A Bose mixture of 2 + 5 particles with masses 1 and 2

In the 3D continuum (ħ = 1), 2 bosons A of mass 1 and 5 bosons B of mass 2 attract through −g/r, with g = 1 for AA, 1 for BB and 4 for AB. Bound the lowest energy E at zero total momentum.

Final and intermediate bounds are rounded outwards (lower ones down, upper ones up). Gaps come from the printed bounds.

1. Sharing the kinetic energy. Give like pairs k = (pᵢ − pⱼ)/2, and unlike ones, with i in A, k = xpᵢ − ypⱼ, where x + y = 1. Each k is conjugate to its pair's separation, so if the kinetic energy is Σ ak², H is a sum of hydrogen atoms, each at least −g²/(4a). Let S and S′ be each species' sum of p², and ±Q its total momentum. Then Σ k² is (2S − Q²)/4 over AA, (5S′ − Q²)/4 over BB, and 5x²S + 2y²S′ + 2xyQ² over AB. Matching the kinetic energy fixes the three a. The best x below comes from a scan.
x = 1/2: (19/49)(2S − Q²)/4 + (5/49)(5S′ − Q²)/4 + (12/49)(5S/4 + S′/2 + Q²/2) = S/2 + S′/4,
so E ≥ −(1²/(19/49) + 10·1²/(5/49) + 10·4²/(12/49))/4 = −42973/228 ≥ −188.5.
x = 2/3: (1/6)(2S − Q²)/4 + (1/6)(5S′ − Q²)/4 + (3/16)(20S/9 + 2S′/9 + 4Q²/9) = S/2 + S′/4,
so E ≥ −(1²/(1/6) + 10·1²/(1/6) + 10·4²/(3/16))/4 = −1379/6 ≥ −229.9.
x = 0.46: (12691/28561)(2S − Q²)/4 + (2213/28561)(5S′ − Q²)/4 + (7500/28561)(1.058S + 0.5832S′ + 0.4968Q²) = S/2 + S′/4,
so E ≥ −(1²/(12691/28561) + 10·1²/(2213/28561) + 10·4²/(7500/28561))/4 ≥ −185.2.

2. Local energy. For ψ > 0, E is at least the least Hψ/ψ (Barta). Take a product of e^(−cr) over pairs, with c = μg and μ the reduced mass. Every 1/r cancels, each pair leaves −c²/(2μ), and each angle leaves −w cos θ, with w the product of the corner's two c over its mass. Maximize each triangle's three angles together. With unit vectors eᵢ along the opposite sides, taken round the triangle, Σ wᵢ cos θᵢ = w₁w₂w₃(Σ 1/wᵢ² − |Σ eᵢ/wᵢ|²)/2. Drop the square, unless one 1/w outweighs the other two: then the maximum is on a line, the two larger w less the smallest. Here c = 1/2 for AA, 1 for BB and 8/3 for AB, and the pairs leave −1/4 − 10·(1/2) − 10·(16/3) = −703/12.
Five triangles AAB: w = 4/3, 4/3, 32/9 give at most ((32/9)·(4/3)/(4/3) + (32/9)·(4/3)/(4/3) + (4/3)·(4/3)/(32/9))/2 ≤ 3.806
20 triangles ABB: w = 64/9, 4/3, 4/3 give at most ((64/9)·(4/3)/(4/3) + (64/9)·(4/3)/(4/3) + (4/3)·(4/3)/(64/9))/2 ≤ 7.237
Ten triangles BBB: w = 1/2, 1/2, 1/2 give at most 3·(1/2)/2 = 0.75
So E ≥ −703/12 − 5·3.806 − 20·7.237 − 10·0.75 = −17239/75 ≥ −229.9.

3. Product states. Any state bounds E from above, by −V²/(4T) after the best dilation, where V is its attraction and T its kinetic energy less the centre of mass's. N particles of mass m add N(1/m − 1/12)⟨p²⟩/2 to T. Clouds from e^(−ar) and e^(−br) have ⟨1/r₁₂⟩ = ab(a² + 3ab + b²)/(a + b)³, which is 5a/8 at a = b. For e^(−ar²/2) and e^(−br²/2) it's 2√(ab/(π(a + b))). T is 11/12 of an A's ⟨p²⟩ plus 25/24 of a B's.
With A in e^(−7r) and B in e^(−8r), T = (11/12)·49 + (25/24)·64 = 1339/12 and V = 5·7/8 + 10·5·8/8 + 40·7·8·(7² + 3·7·8 + 8²)/15³ ≥ 240.87. So E ≤ −240.87²/(4·(1339/12)) ≤ −129.9.
With A in e^(−7r²/2) and B in e^(−4r²), T = 1.5·((11/12)·7 + (25/24)·8) = 177/8 and V = (2/√π)(√(7/2) + 10·√4 + 40·√(56/15)) ≥ 111.88. So E ≤ −111.88²/(4·(177/8)) ≤ −141.4.

Result: −185.2 ≤ E ≤ −141.4. Relative to the trial state's total binding, 141.4, the gaps are 33.3% (shared kinetic energy at x = 1/2), 62.6% (shared kinetic energy at x = 2/3), 31.0% (shared kinetic energy at x = 0.46) and 62.6% (local energy). Alone, each species' energy is at least −N²(N − 1)mg²/16 (Hall–Post), or −1/4 − 25/2 in all, so mixing gains at least 128.6.

Second case. 2 bosons A of mass 1 and 5 bosons B of mass 2 attract through −g/r, with g = 4 for AA, 1 for BB and 2 for AB.

1. Sharing the kinetic energy.
x = 1/2: (19/49)(2S − Q²)/4 + (5/49)(5S′ − Q²)/4 + (12/49)(5S/4 + S′/2 + Q²/2) = S/2 + S′/4,
so E ≥ −(4²/(19/49) + 10·1²/(5/49) + 10·2²/(12/49))/4 = −4312/57 ≥ −75.65.
x = 2/3: (1/6)(2S − Q²)/4 + (1/6)(5S′ − Q²)/4 + (3/16)(20S/9 + 2S′/9 + 4Q²/9) = S/2 + S′/4,
so E ≥ −(4²/(1/6) + 10·1²/(1/6) + 10·2²/(3/16))/4 = −277/3 ≥ −92.34.

2. Local energy. Here c = 2 for AA, 1 for BB and 4/3 for AB, and the pairs leave −4 − 10·(1/2) − 10·(4/3) = −67/3.
Five triangles AAB: w = 8/3, 8/3, 8/9 give at most 8/3 + 8/3 − 8/9 ≤ 4.445
20 triangles ABB: w = 16/9, 2/3, 2/3 give at most ((16/9)·(2/3)/(2/3) + (16/9)·(2/3)/(2/3) + (2/3)·(2/3)/(16/9))/2 ≤ 1.903
Ten triangles BBB: w = 1/2, 1/2, 1/2 give at most 3·(1/2)/2 = 0.75
So E ≥ −67/3 − 5·4.445 − 20·1.903 − 10·0.75 = −54071/600 ≥ −90.12.

3. Product states. T is 11/12 of an A's ⟨p²⟩ plus 25/24 of a B's.
With A in e^(−7r) and B in e^(−8r), T = (11/12)·49 + (25/24)·64 = 1339/12 and V = 4·5·7/8 + 10·5·8/8 + 20·7·8·(7² + 3·7·8 + 8²)/15³ ≥ 160.75. So E ≤ −160.75²/(4·(1339/12)) ≤ −57.89.
With A in e^(−5r²/2) and B in e^(−3r²), T = 1.5·((11/12)·5 + (25/24)·6) = 65/4 and V = (2/√π)(4·√(5/2) + 10·√3 + 20·√(30/11)) ≥ 63.949. So E ≤ −63.949²/(4·(65/4)) ≤ −62.91.

Result: −75.65 ≤ E ≤ −62.91. Relative to the trial state's total binding, 62.91, the gaps are 20.3% (shared kinetic energy at x = 1/2), 46.8% (shared kinetic energy at x = 2/3) and 43.3% (local energy). Alone, each species' energy is at least −N²(N − 1)mg²/16 (Hall–Post), or −4 − 25/2 in all, so mixing gains at least 46.41.

Third case. 2 bosons A of mass 1 and 5 bosons B of mass 2 attract through −g/r, with g = 2 for AA, 3 for BB and 4 for AB.

1. Sharing the kinetic energy.
x = 1/2: (19/49)(2S − Q²)/4 + (5/49)(5S′ − Q²)/4 + (12/49)(5S/4 + S′/2 + Q²/2) = S/2 + S′/4,
so E ≥ −(2²/(19/49) + 10·3²/(5/49) + 10·4²/(12/49))/4 = −44051/114 ≥ −386.5.
x = 2/3: (1/6)(2S − Q²)/4 + (1/6)(5S′ − Q²)/4 + (3/16)(20S/9 + 2S′/9 + 4Q²/9) = S/2 + S′/4,
so E ≥ −(2²/(1/6) + 10·3²/(1/6) + 10·4²/(3/16))/4 = −1063/3 ≥ −354.4.
x = 0.6: (91/361)(2S − Q²)/4 + (53/361)(5S′ − Q²)/4 + (75/361)(1.8S + 0.32S′ + 0.48Q²) = S/2 + S′/4,
so E ≥ −(2²/(91/361) + 10·3²/(53/361) + 10·4²/(75/361))/4 ≥ −349.8.

2. Local energy. Here c = 1 for AA, 3 for BB and 8/3 for AB, and the pairs leave −1 − 10·(9/2) − 10·(16/3) = −298/3.
Five triangles AAB: w = 8/3, 8/3, 32/9 give at most ((32/9)·(8/3)/(8/3) + (32/9)·(8/3)/(8/3) + (8/3)·(8/3)/(32/9))/2 ≤ 4.556
20 triangles ABB: w = 64/9, 4, 4 give at most ((64/9)·4/4 + (64/9)·4/4 + 4·4/(64/9))/2 ≤ 8.237
Ten triangles BBB: w = 9/2, 9/2, 9/2 give at most 3·(9/2)/2 = 6.75
So E ≥ −298/3 − 5·4.556 − 20·8.237 − 10·6.75 = −53153/150 ≥ −354.4.

3. Product states. T is 11/12 of an A's ⟨p²⟩ plus 25/24 of a B's.
With A in e^(−3r) and B in e^(−4r), T = (11/12)·9 + (25/24)·16 = 299/12 and V = 2·5·3/8 + 30·5·4/8 + 40·3·4·(3² + 3·3·4 + 4²)/7³ ≥ 164.11. So E ≤ −164.11²/(4·(299/12)) ≤ −270.2.
With A in e^(−3r²/2) and B in e^(−5r²/2), T = 1.5·((11/12)·3 + (25/24)·5) = 191/16 and V = (2/√π)(2·√(3/2) + 30·√(5/2) + 40·√(15/8)) ≥ 118.09. So E ≤ −118.09²/(4·(191/16)) ≤ −292.0.

Result: −349.8 ≤ E ≤ −292.0. Relative to the trial state's total binding, 292.0, the gaps are 32.4% (shared kinetic energy at x = 1/2), 21.4% (shared kinetic energy at x = 2/3), 19.8% (shared kinetic energy at x = 0.6) and 21.4% (local energy). Alone, each species' energy is at least −N²(N − 1)mg²/16 (Hall–Post), or −1 − 225/2 in all, so mixing gains at least 178.5.